Example 1. Bounding the triplet–singlet gap: AsH at 2.25 Å, in 6-31G*

AsH, with its nuclei 2.25 Å apart along z. We keep 6 electrons in 20 localized ROHF/6-31G* orbitals of the triplet, and freeze 28 core electrons. Filled in Hartree–Fock: 1 = s(As), 2 = σ(As–H). Half filled: 3 = px(As), 4 = py(As). Empty: 5 = σ*(As–H). Outer (empty, and beyond the valence shells): 6–19 = s, px, py, pz, dxy, dyz, dz², dxz, dx²−y², dxy′, dyz′, dz²′, dxz′, dx²−y²′ on As; 20 = s on H.

H is the Hamiltonian in these orbitals, defined by its integrals rounded to doubles, and E(triplet) and E(singlet) are its lowest energies at those spins, in this finite basis and not the continuum. Energies are in millihartree, measured from the Hartree–Fock energy, rounded to −2234.38610 hartree. Hartree–Fock means the solution that our iterations reach, which need not be the lowest. Bounds are proved, rounding errors included, and other numbers are only computed. The bounds on each energy are rounded outwards, and their sums and differences come from the printed numbers. A solve can stop short of its optimum, usually by under 0.1 millihartree, so two solves of the same program can differ slightly. We want D = E(singlet) − E(triplet).

On the diagonal of the Fock matrix, the highest occupied orbitals are px(As)↑ at −376, py(As)↑ at −376 and σ(As–H)↓ at −382, and the lowest empty ones are px(As)↓ at 42, py(As)↓ at 42 and σ*(As–H)↑ at 76. For E(singlet), the part of Hartree–Fock below is played by a low determinant that we get from it by removing 4↑ and adding 4↓.

A lower bound L comes from a semidefinite program that writes H − L as a sum of squares, plus terms that vanish at this electron number and spin. The P, Q and G conditions supply the squares O†O in which O is a sum of terms a_p a_q (P), of terms a†_p a†_q (Q), or of terms a†_p a_q and a constant (G). The T2′ condition supplies (C + u)†(C + u) + (C + v)(C + v)†, whose three-body parts cancel. Here C is a sum of cubic terms a†_p a_q a_r, and u and v are sums of single annihilators. For a singlet we use the doublet part of T2′, in which C has spin ½, and otherwise its terms that change S_z by ½, in the state with S_z = S. The dual program minimizes the energy over one- and two-electron density matrices that give the vanishing terms a zero mean and no allowed square a negative one. No real state need have these relaxed density matrices. A square's mean is a quadratic form in its coefficients, so each condition says that this form's matrix has no negative eigenvalue. To write it, we normal-order the terms with respect to Hartree–Fock, and count distinct products of spin-orbital operators as orthonormal.

Upper bounds come from selected-CI trial states. For each energy we try two or more choices of orbitals and starting point, suggested by a rough solve with T2′ in full, and keep the most promising.

Errors don't cancel when we bound each energy separately: a lower bound on D needs lower bounds on the energies that it adds and upper bounds on those that it subtracts. We first compute a series of bounds on each energy, from cheap to costly. To see which of them matter for D, we then start from the cheapest and bring in the others one at a time. Each step goes where the slack is, as judged from the bounds already in use. We estimate each energy as its trial state's plus the second-order perturbation correction, and a bound's slack as its distance from that estimate. If a lower bound passes the estimate, we measure the slack from that bound instead. Where a second-order correction has too many terms to sum, we estimate it from a random sample of them. Until the sign of D is proved, we aim to prove the sign of its present estimate. A lower bound is raised by allowing T2′ on more index triples pqr, with any u and v. Occupied means filled or half filled in Hartree–Fock, and outer orbitals are the empty ones beyond the valence shells. We give the lowest eigenvalue of that T2′ matrix at the previous lower bound's relaxed density matrices, in thousandths. A negative eigenvalue is a violation, and any above −0.05 is shown as 0.

We start with the smallest trial states, and the lower bounds from P, Q and G alone:
energy | determinants | in | upper bound | correction | estimate | lower bound
E(triplet) | 2,000 | natural orbitals | −116.93 | −1.25 | −118.18 | −132.73
E(singlet) | 995 | natural orbitals | −62.78 | −9.19 | −71.97 | −106.21
So D ≥ −106.21 + 116.93 = 10.72 and D ≤ −62.78 + 132.73 = 69.95, and we estimate D ≈ 46.21.

That already proves that the triplet lies below the singlet. We go on to narrow the interval.

Step 1. The slack that we can reduce is 14.55 below E(triplet), 1.25 above E(triplet), 34.24 below E(singlet) and 9.19 above E(singlet).
We take the next lower bound on E(singlet), which allows T2′ on the 320 triples with q and r occupied, where the lowest eigenvalue is −7.1. Then E(singlet) ≥ −96.07, which gains 10.14.
So D ≥ −96.07 + 116.93 = 20.86.

Step 2. The slack that we can reduce is 14.55 below E(triplet), 1.25 above E(triplet), 24.10 below E(singlet) and 9.19 above E(singlet).
We take the next lower bound on E(singlet), which allows T2′ on the 3904 triples with at least one index occupied, where the lowest eigenvalue is −32.8. Then E(singlet) ≥ −76.22, which gains 19.85.
So D ≥ −76.22 + 116.93 = 40.71.

Step 3. The slack that we can reduce is 14.55 below E(triplet), 1.25 above E(triplet), 4.25 below E(singlet) and 9.19 above E(singlet).
We take the next lower bound on E(triplet), which allows T2′ on the 320 triples with q and r occupied, where the lowest eigenvalue is −5.8. Then E(triplet) ≥ −129.98, which gains 2.75.
So D ≤ −62.78 + 129.98 = 67.20.

Step 4. The slack that we can reduce is 11.80 below E(triplet), 1.25 above E(triplet), 4.25 below E(singlet) and 9.19 above E(singlet).
We take the next lower bound on E(triplet), which allows T2′ on the 3904 triples with at least one index occupied, where the lowest eigenvalue is −25.3. Then E(triplet) ≥ −119.36, which gains 10.62.
So D ≤ −62.78 + 119.36 = 56.58.

Step 5. The slack that we can reduce is 1.18 below E(triplet), 1.25 above E(triplet), 4.25 below E(singlet) and 9.19 above E(singlet).
We take the next trial state for E(singlet), of about 20,000 determinants. Then E(singlet) ≤ −71.68, which gains 8.90, and the correction of −0.06 makes the estimate −71.74.
So D ≤ −71.68 + 119.36 = 47.68.

Step 6. The slack that we can reduce is 1.18 below E(triplet), 1.25 above E(triplet) and 4.48 below E(singlet).
We take the next lower bound on E(singlet), which allows T2′ on all 8000 triples, where the lowest eigenvalue is −0.6. Then E(singlet) ≥ −74.98, which gains 1.24.
So D ≥ −74.98 + 116.93 = 41.95.

Step 7. The slack that we can reduce is 1.18 below E(triplet) and 1.25 above E(triplet).
We take the next trial state for E(triplet), of about 10,000 determinants. Then E(triplet) ≤ −118.03, which gains 1.10, and the correction of −0.10 makes the estimate −118.13.
So D ≥ −74.98 + 118.03 = 43.05.

Step 8. The slack that we can reduce is 1.23 below E(triplet) and 0.10 above E(triplet).
We take the next lower bound on E(triplet), which allows T2′ on all 8000 triples, where the lowest eigenvalue is −0.5. Then E(triplet) ≥ −118.67, which gains 0.69.
So D ≤ −71.68 + 118.67 = 46.99.

Step 9. The slack that we can reduce is 0.10 above E(triplet).
We take the next trial state for E(triplet), of about 50,000 determinants. Then E(triplet) ≤ −118.13, which gains 0.10, and the correction of 0.00 makes the estimate −118.13.
So D ≥ −74.98 + 118.13 = 43.15.

In the end 43.15 ≤ D ≤ 46.99, which is about 1.17 to 1.28 eV. The estimated slack that remains is 3.78 in the lower bounds and 0.06 in the upper bounds.

Example 2. Bounding the quartet–doublet gap: ScC at 3.30 Å, in 6-31G*

The definitions and methods carry over from above, with every symbol now referring to this example.

ScC, with its nuclei 3.30 Å apart along z. We keep 7 electrons in 38 localized ROHF/6-31G* orbitals of the quartet, and freeze 20 core electrons. Filled in Hartree–Fock: 1 = s(Sc), 2 = s(C). Half filled: 3 = dz²(Sc), 4 = px(C), 5 = py(C). Empty: 6 = dxy(Sc), 7 = dx²−y²(Sc), 8 = dyz(Sc), 9 = dxz(Sc), 10 = pz(C). Outer (empty, and beyond the valence shells): 11–29 = s, px, py, pz, px′, py′, pz′, dxy, dyz, dz², dxz, dx²−y², f−3, f−2, f−1, f+0, f+1, f+2, f+3 on Sc; 30–38 = s, px, py, pz, dxy, dyz, dz², dxz, dx²−y² on C.

H is the Hamiltonian in these orbitals, defined by its integrals rounded to doubles, and E(quartet) and E(doublet) are its lowest energies at those spins, in this finite basis and not the continuum. Energies are in millihartree, measured from the Hartree–Fock energy, rounded to −797.35211 hartree. We want D = E(doublet) − E(quartet).

On the diagonal of the Fock matrix, the highest occupied orbitals are s(Sc)↓ at −213, s(Sc)↑ at −226 and dz²(Sc)↑ at −345, and the lowest empty ones are outer px(Sc)↑ at 83, outer py(Sc)↑ at 83 and pz(C)↑ at 90. For E(doublet), the part of Hartree–Fock below is played by a low determinant that we get from it by removing 1↑ and adding 12↓.

We take the state with S_z = S, and use the terms of T2′ that change S_z by ½.

We start with the smallest trial states, and the lower bounds from P, Q and G alone:
energy | determinants | in | upper bound | correction | estimate | lower bound
E(quartet) | 3,000 | localized orbitals | −114.38 | −4.19 | −118.57 | −155.54
E(doublet) | 2,000 | localized orbitals | −103.11 | −11.70 | −114.81 | −168.84
So D ≥ −168.84 + 114.38 = −54.46 and D ≤ −103.11 + 155.54 = 52.43, and we estimate D ≈ 3.76.

Step 1, aiming to prove D > 0. The slack that we can reduce is 4.19 above E(quartet) and 54.03 below E(doublet).
We take the next lower bound on E(doublet), which allows T2′ on the 1368 triples with q and r occupied, where the lowest eigenvalue is −16.4. Then E(doublet) ≥ −163.96, which gains 4.88.
So D ≥ −163.96 + 114.38 = −49.58.

Step 2, aiming to prove D > 0. The slack that we can reduce is 4.19 above E(quartet) and 49.15 below E(doublet).
We take the next lower bound on E(doublet), which allows T2′ on the 22104 triples with at least one index occupied, where the lowest eigenvalue is −68.5. Then E(doublet) ≥ −135.67, which gains 28.29.
So D ≥ −135.67 + 114.38 = −21.29.

Step 3, aiming to prove D > 0. The slack that we can reduce is 4.19 above E(quartet) and 20.86 below E(doublet).
We take the next lower bound on E(doublet), which allows T2′ on all 54872 triples, where the lowest eigenvalue is −7.8. Then E(doublet) ≥ −130.19, which gains 5.48.
So D ≥ −130.19 + 114.38 = −15.81.

Step 4, aiming to prove D > 0. The slack that we can reduce is 4.19 above E(quartet).
We take the next trial state for E(quartet), of about 30,000 determinants. Then E(quartet) ≤ −119.77, which gains 5.39, and the correction of −0.96 makes the estimate −120.73.
So D ≥ −130.19 + 119.77 = −10.42.

Step 5, aiming to prove D > 0. The slack that we can reduce is 0.96 above E(quartet).
We take the next trial state for E(quartet), of about 300,000 determinants. Then E(quartet) ≤ −120.86, which gains 1.09, and the correction of −0.09 makes the estimate −120.95.
So D ≥ −130.19 + 120.86 = −9.33.

We have no more bounds that could help to prove D > 0. We narrow the interval from its other side.

Step 6. The slack that we can reduce is 34.59 below E(quartet) and 11.70 above E(doublet).
We take the next lower bound on E(quartet), which allows T2′ on the 950 triples with q and r occupied, where the lowest eigenvalue is −6.7. Then E(quartet) ≥ −153.57, which gains 1.97.
So D ≤ −103.11 + 153.57 = 50.46.

Step 7. The slack that we can reduce is 32.62 below E(quartet) and 11.70 above E(doublet).
We take the next lower bound on E(quartet), which allows T2′ on the 18935 triples with at least one index occupied, where the lowest eigenvalue is −42.5. Then E(quartet) ≥ −131.89, which gains 21.68.
So D ≤ −103.11 + 131.89 = 28.78.

Step 8. The slack that we can reduce is 10.94 below E(quartet) and 11.70 above E(doublet).
We take the next trial state for E(doublet), of about 40,000 determinants. Then E(doublet) ≤ −117.78, which gains 14.67, and the correction of −1.18 makes the estimate −118.96.
So D ≤ −117.78 + 131.89 = 14.11.

Step 9. The slack that we can reduce is 10.94 below E(quartet) and 1.18 above E(doublet).
We take the next lower bound on E(quartet), which allows T2′ on all 54872 triples, where the lowest eigenvalue is −5.7. Then E(quartet) ≥ −127.17, which gains 4.72.
So D ≤ −117.78 + 127.17 = 9.39.

Step 10. The slack that we can reduce is 1.18 above E(doublet).
We take the next trial state for E(doublet), of about 800,000 determinants. Then E(doublet) ≤ −119.12, which gains 1.34, and the correction of −0.04 makes the estimate −119.16.
So D ≤ −119.12 + 127.17 = 8.05.

In the end −9.33 ≤ D ≤ 8.05, which is about −0.25 to 0.22 eV, and its sign stays unproved. The estimated slack that remains is 17.25 in the lower bounds and 0.13 in the upper bounds.

Example 3. Bounding the singlet–triplet gap: difluoramine with its N–H bond stretched to 1.80 Å, in 6-31G

The definitions and methods carry over from above, with every symbol now referring to this example.

Difluoramine (F₂HN, SMILES FNF, with its heavy atoms numbered from the left), with its N–H bond stretched from 1.04 to 1.80 Å. Its nuclei are fixed at these points, in Å:
F1 0.004 0.294 −1.086
N −0.19 −0.528 0
F3 0.004 0.294 1.086
H 1.256 −1.6 0
We keep 20 electrons in 26 localized RHF/6-31G orbitals, and freeze 6 core electrons. Filled in Hartree–Fock: 1 = s(F1), 2 = p(F1), 3 = p′(F1), 4 = σ(F1–N), 5 = sp(N), 6 = σ(N–F3), 7 = σ(N–H), 8 = s(F3), 9 = p(F3), 10 = p′(F3). Empty: 11 = σ*(F1–N), 12 = σ*(N–F3), 13 = σ*(N–H). Outer (empty, and beyond the valence shells): 14–17 = s, px, py, pz on F1; 18–21 = s, px, py, pz on N; 22–25 = s, px, py, pz on F3; 26 = s on H.

H is the Hamiltonian in these orbitals, defined by its integrals rounded to doubles, and E(singlet) and E(triplet) are its lowest energies at those spins, in this finite basis and not the continuum. Energies are in millihartree, measured from the Hartree–Fock energy, rounded to −253.51926 hartree. We want D = E(triplet) − E(singlet).

On the diagonal of the Fock matrix, the highest occupied orbitals are σ(N–H) at −581, p′(F1) at −698 and p′(F3) at −698, and the lowest empty ones are σ*(N–H) at 26, σ*(F1–N) at 304 and σ*(N–F3) at 304. For E(triplet), the part of Hartree–Fock below is played by a low determinant that we get from it by removing 7↓ and adding 13↑.

For a singlet we use the doublet part of T2′, in which C has spin ½, and otherwise its terms that change S_z by ½, in the state with S_z = S.

We start with the smallest trial states, and the lower bounds from P, Q and G alone:
energy | determinants | in | upper bound | correction | estimate | lower bound
E(singlet) | 2,000 | localized orbitals | −362.65 | −72.79 | −435.44 | −532.10
E(triplet) | 2,000 | localized orbitals | −274.71 | −91.94 | −366.65 | −470.11
So D ≥ −470.11 + 362.65 = −107.46 and D ≤ −274.71 + 532.10 = 257.39, and we estimate D ≈ 68.79.

Step 1, aiming to prove D > 0. The slack that we can reduce is 72.79 above E(singlet) and 103.46 below E(triplet).
We take the next lower bound on E(triplet), which allows T2′ on the 3146 triples with q and r occupied, where the lowest eigenvalue is −20.9. Then E(triplet) ≥ −441.79, which gains 28.32.
So D ≥ −441.79 + 362.65 = −79.14.

Step 2, aiming to prove D > 0. The slack that we can reduce is 72.79 above E(singlet) and 75.14 below E(triplet).
We take the next lower bound on E(triplet), which allows T2′ on the 14201 triples with at least one index occupied, where the lowest eigenvalue is −24.0. Then E(triplet) ≥ −394.26, which gains 47.53.
So D ≥ −394.26 + 362.65 = −31.61.

Step 3, aiming to prove D > 0. The slack that we can reduce is 72.79 above E(singlet) and 27.61 below E(triplet).
We take the next trial state for E(singlet), of about 40,000 determinants. Then E(singlet) ≤ −415.36, which gains 52.71, and the correction of −23.08 makes the estimate −438.44.
So D ≥ −394.26 + 415.36 = 21.10.

That proves that the singlet lies below the triplet. We go on to narrow the interval.

Step 4. The slack that we can reduce is 93.66 below E(singlet), 23.08 above E(singlet), 27.61 below E(triplet) and 91.94 above E(triplet).
We take the next lower bound on E(singlet), which allows T2′ on the 2600 triples with q and r occupied, where the lowest eigenvalue is −18.1. Then E(singlet) ≥ −507.57, which gains 24.53.
So D ≤ −274.71 + 507.57 = 232.86.

Step 5. The slack that we can reduce is 69.13 below E(singlet), 23.08 above E(singlet), 27.61 below E(triplet) and 91.94 above E(triplet).
We take the next trial state for E(triplet), of about 40,000 determinants. Then E(triplet) ≤ −355.40, which gains 80.69, and the correction of −25.44 makes the estimate −380.84.
So D ≤ −355.40 + 507.57 = 152.17.

Step 6. The slack that we can reduce is 69.13 below E(singlet), 23.08 above E(singlet), 13.42 below E(triplet) and 25.44 above E(triplet).
We take the next lower bound on E(singlet), which allows T2′ on the 13480 triples with at least one index occupied, where the lowest eigenvalue is −24.8. Then E(singlet) ≥ −450.21, which gains 57.36.
So D ≤ −355.40 + 450.21 = 94.81.

Step 7. The slack that we can reduce is 11.77 below E(singlet), 23.08 above E(singlet), 13.42 below E(triplet) and 25.44 above E(triplet).
We take the next trial state for E(triplet), of about 800,000 determinants. Then E(triplet) ≤ −378.96, which gains 23.56, and the correction of −8.31 makes the estimate −387.27.
So D ≤ −378.96 + 450.21 = 71.25.

Step 8. The slack that we can reduce is 11.77 below E(singlet), 23.08 above E(singlet), 6.99 below E(triplet) and 8.31 above E(triplet).
We take the next trial state for E(singlet), of about 400,000 determinants. Then E(singlet) ≤ −431.58, which gains 16.22, and the correction of −8.25 makes the estimate −439.83.
So D ≥ −394.26 + 431.58 = 37.32.

Step 9. The slack that we can reduce is 10.38 below E(singlet), 8.25 above E(singlet), 6.99 below E(triplet) and 8.31 above E(triplet).
We take the next lower bound on E(singlet), which allows T2′ on all 17576 triples, where the lowest eigenvalue is −2.3. Then E(singlet) ≥ −445.58, which gains 4.63.
So D ≤ −378.96 + 445.58 = 66.62.

Step 10. The slack that we can reduce is 8.25 above E(singlet), 6.99 below E(triplet) and 8.31 above E(triplet).
We take the next trial state for E(triplet), of about 2.2 million determinants. Then E(triplet) ≤ −382.94, which gains 3.98, and the correction of −4.69 makes the estimate −387.63.
So D ≤ −382.94 + 445.58 = 62.64.

Step 11. The slack that we can reduce is 8.25 above E(singlet) and 6.63 below E(triplet).
We take the next trial state for E(singlet), of about 2 million determinants. Then E(singlet) ≤ −437.21, which gains 5.63, and the correction of −3.93 makes the estimate −441.14.
So D ≥ −394.26 + 437.21 = 42.95.

Step 12. The slack that we can reduce is 6.63 below E(triplet).
We take the next lower bound on E(triplet), which allows T2′ on all 17576 triples, where the lowest eigenvalue is −1.4. Then E(triplet) ≥ −391.73, which gains 2.53.
So D ≥ −391.73 + 437.21 = 45.48.

In the end 45.48 ≤ D ≤ 62.64, which is about 1.24 to 1.70 eV. The estimated slack that remains is 8.54 in the lower bounds and 8.62 in the upper bounds.

From the best trial state for E(singlet) to that for E(triplet), the occupations that change most are σ*(N–H) by +0.71, σ(N–H) by −0.48 and sp(N) by −0.12.